A sum of squares for three coupled anharmonic coordinates

(a) A particle in three dimensions has H = −∇² + V with V = 9x⁴ + x²z²/2 + y⁴/2 + y²z²/4 + 2z⁴ + y² − 2z² (ħ²/2m = 1). E₀ is its lowest energy. Enclose E₀ between a sum of squares and a Gaussian.
(b) As in (a), with V = 9x⁴ + x²z²/2 + y⁴/2 + y²z²/2 + 2z⁴ + y² − 2z².
(c) As in (a), with V = 9x⁴ + x²z²/2 + y⁴/2 + 9y²z² + 2z⁴ + y² − 2z².

Bounds are rounded outwards (lower ones down, upper ones up). Gaps and percentages come from the rounded numbers as printed.

(a) For any real vector field W, H = ΣAᵢ†Aᵢ + U with Aᵢ = ∂ᵢ + Wᵢ and U = V + div W − |W|². So E₀ ≥ min U.

W = (x, y, z) has div W = 3 and |W|² = x² + y² + z², so
  U = 9x⁴ + x²z²/2 + y⁴/2 + y²z²/4 + 2z⁴ − x² − 3z² + 3
    = 9(x² − y²/18 + z²/36 − 1/18)² + (17/36)(y² + 5z²/17 − 1/17)² + (531/272)(z² − 134/177)² + x²y² + 437/236
and E₀ ≥ 437/236 > 1.85.

W = (2x, 4y/3, 2z/3) has div W = 4 and |W|² = 4x² + 16y²/9 + 4z²/9, so
  U = 9x⁴ + x²z²/2 + y⁴/2 + y²z²/4 + 2z⁴ − 4x² − 7y²/9 − 22z²/9 + 4
    = 9(x² − 2/9)² + (1/2)(y² + z²/4 − 7/9)² + (63/32)(z² − 4/7)² + x²z²/2 + 1480/567
and E₀ ≥ 1480/567 > 2.61.

Upper bound. Let ψ² be Gaussian with variances (α, β, δ) and mean 0, so that its kinetic energy is 1/(4α) + 1/(4β) + 1/(4δ). Here ⟨V⟩ = 27α² + αδ/2 + 3β²/2 + βδ/4 + 6δ² + β − 2δ. With α = 1/6, β = 1/3 and δ = 1/3, E₀ ≤ (3/2 + 3/4 + 3/4) + (3/4 + 1/36 + 1/6 + 1/36 + 2/3 + 1/3 − 2/3) = 155/36 < 4.31.

So 2.61 ≤ E₀ ≤ 4.31, a gap of 36% of the zero-point energy (4.69). Numerically (uncertified) E₀ ≈ 4.189. On the same scale the lower bounds 1.85 and 2.61 miss it by 50% and 34%, and the upper by 2.6%.

(b) W = (4x/3, 4y/3, 4z/3) has div W = 4 and |W|² = 16x²/9 + 16y²/9 + 16z²/9, so
  U = 9x⁴ + x²z²/2 + y⁴/2 + y²z²/2 + 2z⁴ − 16x²/9 − 7y²/9 − 34z²/9 + 4
    = 9(x² − 8/81)² + (1/2)(y² + z²/2 − 7/9)² + (15/8)(z² − 122/135)² + x²z²/2 + 7576/3645
and E₀ ≥ 7576/3645 > 2.07.

W = (2x, 4y/3, z) has div W = 13/3 and |W|² = 4x² + 16y²/9 + z², so
  U = 9x⁴ + x²z²/2 + y⁴/2 + y²z²/2 + 2z⁴ − 4x² − 7y²/9 − 3z² + 13/3
    = 9(x² − 2/9)² + (1/2)(y² + z²/2 − 7/9)² + (15/8)(z² − 94/135)² + x²z²/2 + 3253/1215
and E₀ ≥ 3253/1215 > 2.67.

Upper bound. Here ⟨V⟩ = 27α² + αδ/2 + 3β²/2 + βδ/2 + 6δ² + β − 2δ. With α = 1/6, β = 1/3 and δ = 1/3, E₀ ≤ (3/2 + 3/4 + 3/4) + (3/4 + 1/36 + 1/6 + 1/18 + 2/3 + 1/3 − 2/3) = 13/3 < 4.34.

So 2.67 ≤ E₀ ≤ 4.34, a gap of 35% of the zero-point energy (4.72). Numerically (uncertified) E₀ ≈ 4.220. On the same scale the lower bounds 2.07 and 2.67 miss it by 46% and 33%, and the upper by 2.5%.

(c) W = (3x/2, 3y/2, 3z/2) has div W = 9/2 and |W|² = 9x²/4 + 9y²/4 + 9z²/4, so
  U = 9x⁴ + x²z²/2 + y⁴/2 + 9y²z² + 2z⁴ − 9x²/4 − 5y²/4 − 17z²/4 + 9/2
    = 9(x² − y²/18 + z²/36 − 1/8)² + (17/36)(y² + 37z²/34 − 99/68)² + (195/136)(z² − 61/65)² + x²y² + 8y²z² + 4359/2080
and E₀ ≥ 4359/2080 > 2.09.

W = (2x, 3y/2, z) has div W = 9/2 and |W|² = 4x² + 9y²/4 + z², so
  U = 9x⁴ + x²z²/2 + y⁴/2 + 9y²z² + 2z⁴ − 4x² − 5y²/4 − 3z² + 9/2
    = 9(x² − 2/9)² + (1/2)(y² + 3z²/2 − 5/4)² + (7/8)(z² − 9/14)² + x²z²/2 + 15y²z²/2 + 367/126
and E₀ ≥ 367/126 > 2.91.

Upper bound. Here ⟨V⟩ = 27α² + αδ/2 + 3β²/2 + 9βδ + 6δ² + β − 2δ. With α = 1/6, β = 1/4 and δ = 1/4, E₀ ≤ (3/2 + 1 + 1) + (3/4 + 1/48 + 3/32 + 9/16 + 3/8 + 1/4 − 1/2) = 485/96 < 5.06.

So 2.91 ≤ E₀ ≤ 5.06, a gap of 40% of the zero-point energy (5.42). Numerically (uncertified) E₀ ≈ 4.917. On the same scale the lower bounds 2.09 and 2.91 miss it by 52% and 37%, and the upper by 2.6%.